Pairing of 28 active electrons in levels of a periodic 3×3×3 tight-binding lattice: quasi-spin bounds

The model keeps four levels at ε = 0, 3, 6, 9 (in model units), with room for Ω = 1, 6, 12, 8 time-reversed pairs. All 28 electrons are paired (seniority 0). With p_j pairs in level j, and S₊ = Σ S_j₊ creating a pair in any state,
H = 6 p₂ + 12 p₃ + 18 p₄ − G S₊S₋, G = 0.15.
Bound the lowest energy E in this sector.

Bounds are rounded outwards (lower ones down, upper ones up), and the terms that go into them to the safe side. Gaps come from the printed numbers, unless stated otherwise.

The levels are quasi-spins 1/2, 3, 6, 4, with S_j₊S_j₋ = p_j(Ω_j − p_j + 1). The Fermi sea p = (1, 6, 7, 0) gives E ≤ 120 − 0.15·(1·1 + 6·1 + 7·6) = 112.65. The total quasi-spin is ≤ 27/2, so its Casimir gives S₊S₋ ≤ 14·14 = 196 and E ≥ 120 − 0.15·196 = 90.6. The state φ that attains 196 fills each level to 14/27, and has energy (14/27)·324 − 29.4 ≤ 138.60.

Schur complement. The state φ draws 14 of 27 places without replacement, so its energy variance is (14·13/26)·[4536/27 − (324/27)²] ≤ 168. Orthogonal to φ the quasi-spin is ≤ 25/2, so S₊S₋ ≤ 13·13 and H ≥ 120 − 0.15·169 = 94.65. The lower root of (138.6 − E)(94.65 − E) = 168 gives E ≥ 91.11.

Two-level pieces. Write H as a sum of three pieces, each with one step of the spectrum and a share of G, so that E is at least the sum of their minima. With q pairs above level k, a piece is tridiagonal in q, for two quasi-spins that Perron–Frobenius makes maximal.
k | piece | quasi-spins | q | lowest ≥
1 | 6 q − 0.0015 S₊S₋ | 1/2, 13 | 13 to 14 | 77.725
2 | 6 q − 0.0465 S₊S₋ | 7/2, 10 | 7 to 14 | 36.832
3 | 6 q − 0.102 S₊S₋ | 19/2, 4 | 0 to 8 | −10.083
Piece 1 has diagonal (77.7255, 83.727) and off-diagonal −0.0015·(√182). Shifted by −77.725, its pivots are 0.000500, 5.2 > 0.
Piece 2 has diagonal (37.1175, 42.606, 48.2805, 54.141, 60.1875, 66.42, 72.8385, 79.443) and off-diagonal −0.0465·(√728, 36, √1650, √1760, √1620, √1248, √686). Shifted by −36.832, its pivots are 0.286, 0.260, 0.689, 12.1, 23.0, 29.4, 35.9, 43 > 0.
Summing all three, E ≥ 104.47.

Cauchy–Schwarz. Here the hole ordering S₊S₋ = S₋S₊ + 1 does better. With weights w = 0.012, 0.128, 0.591, 0.269 of sum 1, S₋S₊ ≤ Σ S_j₋S_j₊/w_j, so H ≥ Σ f_j(p_j) − 0.15 with convex f_j:
f₁ = −(0.15/0.012)(p + 1)(1 − p), increments 12.50
f₂ = 6 p − (0.15/0.128)(p + 1)(6 − p), increments 1.31, 3.66, 6.00, 8.34, 10.69, 13.03
f₃ = 12 p − (0.15/0.591)(p + 1)(12 − p), increments 9.46, 9.97, 10.48, 10.98, …, 15.05
f₄ = 18 p − (0.15/0.269)(p + 1)(8 − p), increments 14.65, 15.77, 16.88, 18.00, 19.12, 20.23, 21.35, 22.46
The 14 smallest increments end at 13.02 (next: 13.03) and give p = (1, 5, 8, 0), so E ≥ 0 + 22.968 + 86.862 − 4.461 − 0.15 ≥ 105.21.

Barta. No off-diagonal element of H is positive, so E is at least the least local energy Hψ/ψ of any ψ > 0. With the amplitude Π x_j^p_j on each placement of the 14 pairs, Hψ/ψ = Σ 2ε_j p_j − G[14 + (Σ p_j/x_j)(Σ (Ω_j − p_j) x_j)]. For x = 1, 0.7433, 0.3205, 0.1024, the five lowest of the 121 fillings p and the highest are
(0, 0, 6, 8): 216 − 0.15·(14 + 96.846·7.3828) ≥ 106.65
(1, 0, 5, 8): 204 − 0.15·(14 + 94.726·6.7033) ≥ 106.65
(1, 6, 7, 0): 120 − 0.15·(14 + 30.913·2.4217) ≥ 106.67
(1, 1, 4, 8): 198 − 0.15·(14 + 92.951·6.2805) ≥ 108.33
(0, 1, 5, 8): 210 − 0.15·(14 + 95.071·6.96) ≥ 108.64
(0, 1, 12, 1): 168 − 0.15·(14 + 48.553·5.4333) ≥ 126.32
So E ≥ 106.65.

The projected BCS state (S₁₊ + 0.54 S₂₊ + 0.14 S₃₊ + 0.029 S₄₊)¹⁴|0⟩/14! has a squared norm of about 1.05×10⁻¹², the t¹⁴ coefficient of (1 + t) (1 + 0.2916 t)⁶ (1 + 0.0196 t)¹² (1 + 0.000841 t)⁸. It has ⟨p⟩ ≈ 0.987, 5.74, 6.89, 0.383 and, from unrounded values, Σ 2ε_j⟨p_j⟩ ≤ 124.0015 and ⟨S₊S₋⟩ ≥ 96.5325, so E ≤ 124.0015 − 0.15·96.5325 ≤ 109.522. Barta's least and greatest local energies Hψ/ψ for a converged ψ > 0 (121 components, 40 ms) give 109.481 ≤ E ≤ 109.482, with ⟨p⟩ ≈ 0.988, 5.76, 6.86, 0.397. That upper bound is a gain of 3.168 on the sea, of which this projected state misses 1.3%.

The column G = 0.15 gives the gap from each lower bound above to 109.482, as a share of that gain. The other two use their own gains, and retuned, unrounded bounds.
method | G = 0.0375 | G = 0.15 | G = 0.6 | time
Casimir | 3389% | 596% | 76% | <1 ms
Schur | 4861% | 580% | 53% | <1 ms
two-level pieces | 841% | 158% | 9.9% | 30 ms
Cauchy–Schwarz | 830% | 135% | 31% | 80 ms
Barta | 288% | 89% | 7.0% | 40 ms